A donor in a parabolic dot

The confinement has ω_x = 0.5, ω_y = 0.5 and ω_z = 2. In effective atomic units and without spin, H = ½p² + 0.125x² + 0.125y² + 2z² − 1/r. Enclose E, the lowest level with L_z = m = 0 and even parity under z → −z, in the 3D continuum.

Bounds, including intermediate ones, are rounded outwards (lower ones down, upper ones up), and each ε up to which W ≥ 0 is proved is rounded down. Gaps and percentages come from the printed numbers.

Expanded, H = H₀ − 1/r with H₀ = ½p² + 0.125ρ² + 2z², where ρ² = x² + y². Its transverse frequency is 0.5. Its spectrum in the sector starts at E₀ = 0.5 + 0.5·2 = 1.5.

Dropping the harmonic terms leaves the Coulomb level n = 1, so E ≥ −1/2. Giving 0.315p² to the attraction puts its level n = 1 at −0.5/0.63. Then H₀ − 0.315p² starts at 1.5·√0.37 ≥ 0.912. Together, E ≥ 0.118. From above, the trial function e^(−λr) with nℓ = 1s has ⟨H⟩ = 0.5λ² − λ + 2.25/λ², and λ = 1.8 gives E ≤ 0.515.

To prove E ≥ ε, show that H − ε has no negative eigenvalue. For a share t of the kinetic energy, write H − ε = [t(p² + λ²)/2 − 1/r] + W. The bracket is diagonal in the Sturmians, which are Coulomb functions with the common exponent λ and ⟨1/r⟩ = 1. Its entries are tλn − 1, with n = radial nodes + ℓ + 1, so only the first few are negative. If W ≥ 0, then W ≥ WP(PWP)⁻¹PW for any projector P (Aronszajn), and with P on a few Sturmians that leaves a finite matrix. For one function φ, with w = ⟨s, Wφ⟩ on each Sturmian s, the determinant changes sign, so that one negative eigenvalue is lifted, if ⟨φ, Wφ⟩ + Σw²/(tλn − 1) < 0. Sturmians left out of a table have w = 0.

Take t = 0.385, λ = 2.2 and ε = 0.242. Then H₀ − 0.1925p² starts at 1.5·√0.615 ≥ 1.1763. That is at least ε + tλ²/2 = 1.1737, so W ≥ 0. For the single Sturmian φ with nℓ = 1s,
  Wφ = [1.353/r − 2.662 + 0.125ρ² + 2z²]φ.
The table has each operator's element between s and φ at λ = 1. By scaling, w is their sum with the weights −2.662/2.2 = −1.21, 0.125/2.2³ ≈ 0.011739 and 2/2.2³ ≈ 0.18783, plus 1.353 for s = φ.
s (nℓ) | overlap | ρ² | z² | w | tλn − 1 | w²/(tλn − 1)
1s | 1 | 2 | 1 | 0.3543 | −0.153 | −0.8204
2s | −√2/2 | −3√2 | −3√2/2 | 0.4073 | 0.694 | 0.2390
3s | 0 | 2√3 | √3 | 0.3660 | 1.541 | 0.08693
3d | 0 | −√6 | √6 | 0.4313 | 1.541 | 0.1207
4s | 0 | −1 | −1/2 | −0.1057 | 2.388 | 0.004679
4d | 0 | 1 | −1 | −0.1761 | 2.388 | 0.01299
The last column and ⟨φ, Wφ⟩ = 0.3543 add up to −0.0018 < 0. That lifts the bracket's only negative entry, so E ≥ 0.242.

A mixture φ = Σ c·s does better, at t = 0.31, λ = 2.5 and ε = 0.26. Then H₀ − 0.155p² starts at 1.5·√0.69 ≥ 1.2459. That covers ε + tλ²/2 = 1.22875. With ⟨X⟩ for ⟨s, Xφ⟩ at λ = 2.5,
  w = ⟨s, Wφ⟩ = 1.725·n·c − 3.385⟨1⟩ + 0.125⟨ρ²⟩ + 2⟨z²⟩.
s (nℓ) | c | ⟨1⟩ | ⟨ρ²⟩ | ⟨z²⟩ | w | tλn − 1 | w²/(tλn − 1)
1s | 20 | 9.131 | 3.581 | 1.555 | 7.149 | −0.225 | −227.1
2s | −4 | −8.367 | −8.315 | −3.326 | 6.831 | 0.55 | 84.84
3s | −1 | 0.7596 | 7.412 | 2.348 | −2.124 | 1.325 | 3.405
3d | −1 | −1.200 | −5.727 | 3.039 | 4.249 | 1.325 | 13.63
4s | 0 | 0.6928 | −1.886 | 0.2329 | −2.115 | 2.1 | 2.130
4d | 0 | 0.4899 | 3.357 | −0.06502 | −1.369 | 2.1 | 0.89
5s | 0 | 0 | −0.8229 | −0.9373 | −1.977 | 2.875 | 1.359
5d | 0 | 0 | −0.2710 | −1.489 | −3.012 | 2.875 | 3.156
5g | 0 | 0 | 1.124 | −1.124 | −2.108 | 2.875 | 1.546
6s | 0 | 0 | 0.3885 | 0.2903 | 0.6292 | 3.65 | 0.11
6d | 0 | 0 | −0.1676 | 0.5268 | 1.033 | 3.65 | 0.29
6g | 0 | 0 | −0.3555 | 0.3555 | 0.6666 | 3.65 | 0.12
Here Σ cw = 113.5 and the last column sums to −115.6. Their total is negative, so E ≥ 0.26.

Now P takes all Sturmians with n ≤ N. The upper bound is Rayleigh–Ritz's in the same shells, with its own λ, and both are checked in interval arithmetic.
N | functions | λ | t | lower | upper | gap/binding | seconds, given λ
1 | 1 | 2.2 | 0.385 | 0.242 | 0.52 | 0.23 | 0.009
2 | 2 | 3 | 0.235 | 0.248 | 0.42 | 0.14 | 0.01
3 | 4 | 2.4 | 0.331 | 0.2717 | 0.302 | 0.025 | 0.01
5 | 9 | 3 | 0.2308 | 0.2767 | 0.2811 | 0.0036 | 0.01
7 | 16 | 3 | 0.2305 | 0.27808 | 0.27843 | 2.9e-4 | 0.02
10 | 30 | 3 | 0.2305 | 0.278203 | 0.278232 | 2.4e-5 | 0.02
14 | 56 | 5 | 0.09208 | 0.27821924 | 0.27822002 | 6.4e-7 | 0.04
The binding energy obeys 1.22177998 ≤ E₀ − E ≤ 1.22178076, and relative gaps use its lower end. The earlier lower bounds fall short of the best upper one by 64% (free atom), 13% (shared kinetic energy), 3.0% (one-function projection) and 1.5% (mixture). For a host like InP (mass 0.08, permittivity 12.5) the energy unit is 13.9 meV, so this level lies about 17.0 meV below E₀.

Perturbation theory from −1/2 adds 2.25 at first order, and −1161/64 (ℓ = 0) and −375/32 (ℓ = 2) at second order. Its total, −28.1, is below the best lower bound by 2320% of the binding energy.

Keeping only the lowest angular momenta, at N = 10 and the same λ, with t searched afresh:
max ℓ | its weight in ψ at N = 14 (uncertified) | lower | upper
0 | 0.9607 | 0.265 | 0.41
2 | 0.0371 | 0.2776 | 0.290
4 | 0.0020 | 0.27815 | 0.2793
6 | 1.3e-4 | 0.278195 | 0.27833

At N = 10 and λ = 3, a small t leaves more Sturmians with tλn < 1, and a large t makes W ≥ 0 fail sooner:
t | 1/(tλ) | W ≥ 0 is proved up to ε = | lower
0.02 | 16.7 | 1.394 | none found
0.06 | 5.56 | 1.184 | 0.27767
0.1 | 3.33 | 0.973 | 0.27800
0.2305 | 1.45 | 0.2785 | 0.278203
0.46 | 0.725 | −0.968 | −0.97

The best Ritz function's moments (uncertified), with the first trial's in brackets, are ⟨1/r⟩ ≈ 1.52 (1.80), ⟨ρ²⟩ ≈ 0.868 (0.617) and ⟨z²⟩ ≈ 0.205 (0.309).

Other levels, bounded the same way:
sector | level | lower | upper | level − E ≥ | ≤
m = 0, odd in z | 1 | 2.6769 | 2.6770 | 2.3986 | 2.3988
m = 1, even in z | 1 | 1.3622 | 1.3623 | 1.0839 | 1.0841
m = 1, odd in z | 1 | 3.4409 | 3.4410 | 3.1626 | 3.1628

The sector's lowest level of H + gρ² is concave in g, and its slope is the mean ⟨ρ²⟩. So the chords between lower bounds at ±g and E ≤ 0.27822002 enclose that mean.
g | lower at g | lower at −g | mean ≥ | ≤
0.04 | 0.31186817 | 0.24216936 | 0.841 | 0.902
0.004 | 0.28168151 | 0.27473268 | 0.8653 | 0.8719
0.0004 | 0.27856644 | 0.27787122 | 0.8660 | 0.8720